Josephson array with an opposing second harmonic on the triangular lattice: moment bootstrap

On the infinite triangular lattice, each site has a phase θ and an integer charge n = −i∂/∂θ. A site has 6 neighbours. With θ_ij = θ_i − θ_j,
H = ½ Σ n_i² − (1/8) Σ_⟨ij⟩ cos θ_ij + (1/16) Σ_⟨ij⟩ cos 2θ_ij.
Bound the ground-state energy per site, e.

Bounds and proved ranges are rounded outwards (lower ends down, upper ends up). Gaps come from the rounded bounds.

A first lower bound is an uncertainty relation. Let C + iS = (1/8) Σ_j exp i(θ − θ_j) around a site, so that C² + S² ≤ 9/16. For A = n − i(2/3)S, A†A ≥ 0 reads n² ≥ (2/3)C − (4/9)S². Bounding each cos 2θ_ij by ±1, a site's energy is at least ½n² − ½C − 3/16 ≥ (2/9)C² − (1/6)C − 5/16, so e ≥ −11/32.

Trial states give the upper bounds −0.0210 from a mean-field product with |⟨exp iθ⟩| = 0.54; −0.0250 from a product of clusters of 4 sites.

The bootstrap works with the moments of a large periodic lattice's ground state, which stays a ground state when averaged over the space group, complex conjugation, the global phase and (θ, n) → (−θ, −n). Let 1 be a neighbour of site 0, with a prime for another such neighbour, and average over the choices. Products are Weyl-ordered. Then
e = ½⟨n²⟩ − (3/8)⟨cos(θ₀ − θ₁)⟩ + (3/16)⟨cos(2θ₀ − 2θ₁)⟩.
Minimizing this under constraints that the ground state obeys gives a lower bound. For any operators O, the matrix ⟨O†O′⟩ is positive (positivity), and ⟨[H, O]⟩ = 0 (stationarity). As no O can lower the energy, the matrix G(O, O′) = ½⟨O†[H, O′] + O′†[H, O]⟩ is positive too (stability). For example,
⟨[H, n₀ exp i(θ₀ − θ₁)]⟩ = −1/16 + (1/16)⟨cos(θ₀ − θ₁)⟩ − (5/16)⟨cos(θ₁ − θ₁′)⟩ − ⟨n₀n₁ cos(θ₀ − θ₁)⟩ + ⟨n₀² cos(θ₀ − θ₁)⟩ + (1/16)⟨cos(2θ₀ − 2θ₁)⟩ − (1/16)⟨cos(3θ₀ − 3θ₁)⟩ + (5/16)⟨cos(θ₀ + θ₁ − 2θ₁′)⟩ + (5/16)⟨cos(2θ₀ − θ₁ − θ₁′)⟩ − (5/16)⟨cos(3θ₀ − θ₁ − 2θ₁′)⟩ = 0
G(n, n) = (3/8)⟨cos(θ₀ − θ₁)⟩ − ¾⟨cos(2θ₀ − 2θ₁)⟩
G(exp(iθ), exp(iθ)) = 1/2
G(n exp(iθ), n exp(iθ)) = 1/8 + (3/2)⟨n²⟩ + (3/8)⟨cos(θ₀ − θ₁)⟩ − ¾⟨cos(2θ₀ − 2θ₁)⟩
G(exp(iθ), n exp(iθ)) = 1/4 + ⟨n²⟩

The first rung is positivity for the operators 1, n₀, and n_j and exp ±iθ_0j for the 6 neighbours j of site 0. Later rungs add stationarity and stability, which grow with the moments in use, and these groups of operators (not counting any that the first rung has):
phases (38 operators): exp iθ, exp 2iθ within two steps
far (60 operators): n and exp iθ_ij on bonds with an end within one step
two-step (54 operators): exp iθ_ik for two-step paths ijk that contain site 0
doubles (12 operators): exp 2iθ_ij on bonds at site 0
kicks (38 operators): exp iθ_i times 1, n_i, n_j or exp iθ_ij on the same bonds
currents (24 operators): n_i exp ±iθ_ij there
Each dual certificate is checked in interval arithmetic. Its residual is controlled by a priori bounds from ⟨n²⟩ ≤ 1.2, which holds because e is at most the energy of n = 0.

Each row keeps the earlier constraints. Where there was a choice, the first column shows the gap that each candidate would leave, and the best was taken. Gaps to −0.0250 are relative to the best trial state's gain over the state n = 0, which is 0.0250.
gap if added | added | moments | largest matrix | e ≥ | gap | seconds (other candidates excluded)
– | first rung | 11 | 20 | −0.2407 | 863% | 0.02
phases 705%, far 856%, two-step 828%, doubles 278%, kicks 202%, currents 225%, stationarity 863%, stability 863% | kicks | 33 | 38 | −0.0756 | 202% | 0.03
phases 188%, far 201%, two-step 190%, doubles 202%, currents 199%, stationarity 172%, stability 193% | stationarity | 33 | 38 | −0.0679 | 172% | 0.04
phases 162%, far 170%, two-step 164%, doubles 172%, currents 170%, stability 166% | phases | 51 | 50 | −0.0656 | 162% | 0.06
far 162%, two-step 158%, doubles 162%, currents 162%, stability 159% | two-step | 94 | 74 | −0.0644 | 158% | 0.1
far 154%, doubles 158%, currents 146%, stability 156% | currents | 105 | 98 | −0.0616 | 146% | 0.2
far 142%, doubles 131%, stability 138% | doubles | 126 | 110 | −0.0577 | 131% | 0.2
far 124%, stability 121% | stability | 602 | 110 | −0.0553 | 121% | 2
– | far | 744 | 158 | −0.0542 | 117% | 4
The last rung has 47 stationarity equations. Its gap is 134% without doubles, 134% without currents, 128% without stationarity, 127% without two-step, 124% without stability, 121% without far and still 117% without kicks or without phases.

Some optimal moments of the first and last rungs follow. They are uncertified, and quantities at an optimum use their unrounded values. Extremizing a moment on the last rung, with the energy held below the best trial state's, proves a range for it. A dash marks a first-rung moment that isn't in e, or a range that wasn't calculated.
moment | first rung | last rung | proved range
⟨n²⟩ | 0.05 | 0.18 | 0.02 to 0.31
⟨cos(θ₀ − θ₁)⟩ | 0.28 | 0.39 | 0.09 to 0.48
⟨n₀n₁⟩ | – | −0.02 | −0.07 to 0.04
⟨cos(2θ₀ − 2θ₁)⟩ | −0.841 | 0.003 | –
At the last optimum, G(exp(iθ), n exp(iθ))² ≤ G(exp(iθ), exp(iθ)) G(n exp(iθ), n exp(iθ)) reads 0.431² ≤ 0.500 × 0.540. In all, −0.0542 ≤ e ≤ −0.0250. Fitted to the last rung's moments, the operator A ≈ n₀ − 0.15i Σ_j sin θ_0j + 0.048i Σ_j sin 2θ_0j has ⟨A†A⟩ = 0.0020 before rounding, against 0.18 for its first term alone, so its square is a nearly tight constraint.

With kicks, stationarity, phases, two-step and currents added, at other Josephson couplings:
factor | e ≥ | trial state's e | ⟨n²⟩
1/4 | −0.0022 | −0.0006 | 0.0002 to 0.024
1/2 | −0.0101 | −0.0027 | 0.0008 to 0.13
2 | −0.230 | −0.177 | 0.19 to 0.49
4 | −0.628 | −0.566 | 0.35 to 0.65